Li²⁺ in a spherical cavity: Temple and Lehmann bounds

In atomic units, H = −½∇² − 3/r acts in the 3D continuum region r < 6, with ψ = 0 at r = 6. Enclose E, the lowest level with ℓ = 3. Levels are counted within that sector.

Bounds, including intermediate ones, are rounded outwards (lower ones down, upper ones up). Gaps and percentages come from the printed numbers.

If E < ρ ≤ E₂, the second level, then (H − E)(H − ρ) ≥ 0. That gives Temple's E ≥ ⟨H⟩ − variance/(ρ − ⟨H⟩) whenever ⟨H⟩ < ρ. Removing the wall at r = 6 lowers every level, to the Coulomb level n = 3 + 2 = 5, so E₂ ≥ −3²/(2·5²) = −0.1800. A share 0.43 of the kinetic energy holds −3/r above its level n = 4, −(9/32)/0.43. The other 0.57 sees the empty cavity, whose second level exceeds 1.507, so E₂ ≥ 0.57·1.507 − (9/32)/0.43 ≥ 0.2049. The tangent 3/r ≤ (115/32)/r² + 72/115 turns the empty cavity's Bessel order 7/2 into 9/4. That function's second positive zero exceeds 8.757, so E₂ ≥ 8.757²/72 − 72/115 ≥ 0.4389. Rounding down, take ρ = 0.43.

Put r = 6x and write the radial function as r³ f(x). On 0 < x < 1,
  Hf = [−x f″ − 8f′ − 36f]/(72x).
The measure is x⁸ dx, and f needs f(1) = 0. The first three basis functions are
  f₁ = 1 − x,  Hf₁ = −(7/18)/x + 1/2
  f₂ = x − x²,  Hf₂ = −(1/9)/x − 1/4 + ½x
  f₃ = x² − x³,  Hf₃ = −1/4 − (1/12)x + ½x²
i, j | ⟨fᵢ, fⱼ⟩ | ⟨fᵢ, Hfⱼ⟩ | ⟨Hfᵢ, Hfⱼ⟩
1, 1 | 1/495 | 1/6480 | 1/1296
1, 2 | 1/660 | 1/4455 | 23/25920
2, 2 | 1/858 | 1/3564 | 43/41580
1, 3 | 1/858 | 1/3960 | 839/855360
2, 3 | 1/1092 | 31/102960 | 247/213840
3, 3 | 1/1365 | 23/72072 | 67/51480

Alone, f₁ has ⟨H⟩ = 11/144 ≈ 0.076 and variance 0.3761. Subtracting 0.3761/0.354 ≈ 1.06 gives E ≥ −0.99.
The 2×2 secular equation 108ε² − 122ε − 13 = 0 has roots −0.098047 and 1.2277 (rounded up), so E ≤ −0.098047. Lehmann's vector, which maximizes the Temple bound, is near
  f = 5f₁ − 4f₂ = 5 − 9x + 4x²,
  Hf = −(3/2)/x + 7/2 − 2x,
with ⟨H⟩ = −13/176 ≈ −0.07386 and variance 0.034642. Subtracting 0.034642/0.50386 ≈ 0.06875 gives E ≥ −0.1427.
The 3×3 secular equation 20736ε³ − 75504ε² + 29848ε + 4823 = 0 has roots −0.12240, 0.60077 and 3.1629 (rounded up), so E ≤ −0.12240. Lehmann's vector is near
  f = 13f₁ − 20f₂ + 8f₃ = 13 − 33x + 28x² − 8x³,
  Hf = −(17/6)/x + 19/2 − (32/3)x + 4x²,
with ⟨H⟩ = −1303/11536 ≈ −0.1130 and variance 0.008230. Subtracting 0.008230/0.543 ≈ 0.0152 gives E ≥ −0.1282.

More polynomials close the gap, which is given relative to Δ = E₂ − E ≈ 0.665:
functions | Ritz upper | Temple with Ritz's vector | Lehmann lower | gap/Δ | seconds
1 | 0.1 | −1.0 | −1.0 | 1.7 | 0.001
2 | −0.098 | −0.253 | −0.139 | 0.062 | 0.002
3 | −0.1224 | −0.1511 | −0.1280 | 0.0084 | 0.003
4 | −0.12486 | −0.12756 | −0.12573 | 0.0013 | 0.004
6 | −0.1249999 | −0.1250041 | −0.1250015 | 2.4e-6 | 0.006
8 | −0.12499999998 | −0.12500000133 | −0.12500000045 | 7.1e-10 | 0.009

The lower bound that each floor gives, with three functions (the last is min Hψ/ψ for a polynomial with one node):
floor | ρ | Lehmann
free atom | −0.18 | no bound
shared kinetic energy | 0.2049 | −0.13560
inverse-square tangent | 0.4389 | −0.12773
local energy | 0.539 | −0.12514
At ρ = 0.43, raising the lower bound from −0.1280 to −0.12500000045 closes 54% of the 3-function gap.

Local-energy bounds on the lowest level at four values of ℓ:
ℓ | lower | upper
0 | −4.50001 | −4.49999
1 | −1.12478 | −1.12477
2 | −0.47102 | −0.47101
3 | −0.12501 | −0.12499
So E lies above the lowest levels of ℓ = 0, 1 and 2.